⁹⁵Zr in the d5/2–s1/2–d3/2–g7/2 shell model with a surface delta force, spin 5/2

⁹⁵Zr is modelled as five neutrons outside an inert ⁹⁰Zr core, in the finite basis of the orbits 1d5/2, 2s1/2, 1d3/2 and 0g7/2 at ε = 0, 1.2, 2 and 2.2 MeV. They interact only through the surface delta force −4πA δ(Ω₁₂), with all radial integrals set to 1 and A = 0.2 MeV. Bound E, the lowest of the 253 levels with spin I = 5/2.

Bounds are rounded outwards (lower ones down, upper ones up). Gaps come from the printed numbers, and each set of other percentages is rounded to sum to 100%, counting any unlisted rest.

Some diagonal elements of the interaction V, in MeV:
d5/2–d5/2, J = 0, 2, 4: −0.60, −0.14, −0.06
d5/2–s1/2, J = 2, 3: −0.24, 0
d5/2–d3/2, J = 1…4: 0, −0.07, 0, −0.23
s1/2–s1/2, J = 0: −0.20
s1/2–d3/2, J = 1, 2: 0, −0.16
d3/2–d3/2, J = 0, 2: −0.40, −0.08
Between J = 0 pairs in d5/2, s1/2, d3/2, g7/2, V ≈ [−0.60, −0.35, −0.49, −0.69; −0.35, −0.20, −0.28, −0.40; −0.49, −0.28, −0.40, −0.57; −0.69, −0.40, −0.57, −0.80].

Average over all determinants of (d5/2)⁵. Pair counts times means of the unrounded V are 10·(−0.120) for d5/2–d5/2. With Σε = 0, this centroid, taken without regard to spin, is −1.20.

H is the sum over 10 pairs of V + (ε₁ + ε₂)/4, whose lowest eigenvalues are at least −1.428 (J = 0), −0.729 (J = 2), −0.246 (J = 4) and 0.098 (J = 2). So E ≥ 10·(−1.428) ≥ −14.28. By Sasaki's bound one pair state holds at most (5 − 1)/2 = 2 pairs, so filling the multiplets gives E ≥ 2·(−1.428) + 8·(−0.729) ≥ −8.69.

Minimizing ⟨H⟩ over two-body density matrices that obey necessary conditions gives a lower bound. Coupled to good angular momentum, the matrix has 94 entries, with ⟨I²⟩ = 35/4 (which fixes the spin only on average). D, Q and G require ⟨O†O⟩ ≥ 0 for O = aa, a†a† and a†a, and T1 and T2 require ⟨O†O + OO†⟩ ≥ 0 for a†a†a† and a†a†a, in blocks labelled by the rank of O. Where a row's optimum clearly violates a block not yet imposed, one is named.
conditions | blocks, largest size | E ≥ | gap | violated eigenvalue | time
D | 7, 8 | −8.02 | 323% | G(1): −0.87 | 30 ms
DQ | 14, 8 | −8.02 | 323% | G(1): −0.87 | 30 ms
DG | 15, 13 | −1.86 | 15% | Q(2): −0.023 | 50 ms
DQG | 22, 13 | −1.86 | 15% | T2(1/2): −0.061 | 70 ms
+T1 | 31, 28 | −1.83 | 14% | T2(5/2): −0.018 | 0.2 s
+T2 | 41, 89 | −1.69 | 6.5% | – | 2 s
From above, diagonalization (1,346 states, 20 ms) gives −1.56. So −1.69 ≤ E ≤ −1.56 MeV, with the lower bound from the +T2 row, whose own certificate isn't printed. Gaps to that upper bound are shares of 2.00 MeV, the depth of V's lowest eigenvalue.

In the trial state, the DQG certificate's squares make up its gap of 0.30 MeV (G 82%, D 14%, Q 4%). Of its 8 G blocks, these matter most. Listed, from unrounded values, are the lowest eigenvalue at the DQ optimum, the MeV lost if the block is dropped, its squares' value in the trial state, and the main transitions in its leading square.
block | eigenvalue | loss | value | transitions
(1) | −0.87 | 0.65 | 0.04 | 75% g7/2→d5/2, 8% d3/2→s1/2, 5% g7/2→g7/2
(3) | −0.74 | 0.25 | 0.13 | 31% g7/2→g7/2, 13% g7/2→s1/2, 12% g7/2→d3/2
(2) | −0.74 | 0.13 | 0.03 | 39% g7/2→d5/2, 18% d3/2→d5/2, 15% g7/2→d3/2
(4) | −0.50 | 0.039 | 0.02 | 53% g7/2→d5/2, 36% d3/2→d5/2, 4% g7/2→s1/2

The orbits' occupations (uncertified), and the number of pairs in the fullest J = 0 state:
optimum | d5/2 | s1/2 | d3/2 | g7/2 | pairs
DQ | 2.54 | 0.52 | 0.53 | 1.40 | 6.45
DQG | 4.58 | 0.11 | 0.11 | 0.19 | 1.11
+T1 | 4.54 | 0.12 | 0.12 | 0.23 | 1.15
+T2 | 4.59 | 0.13 | 0.09 | 0.19 | 0.96
diagonalization | 4.78 | 0.07 | 0.06 | 0.09 | 0.71

With ⟨H⟩ ≤ −1.56 added, the last rung proves that the lowest state has, on average, 4.16 to 4.92 nucleons in d5/2, 0.00 to 0.42 in s1/2, 0.00 to 0.33 in d3/2 and 0.01 to 0.49 in g7/2. So d5/2 holds at least 0.08 fewer than the 5 of simple filling.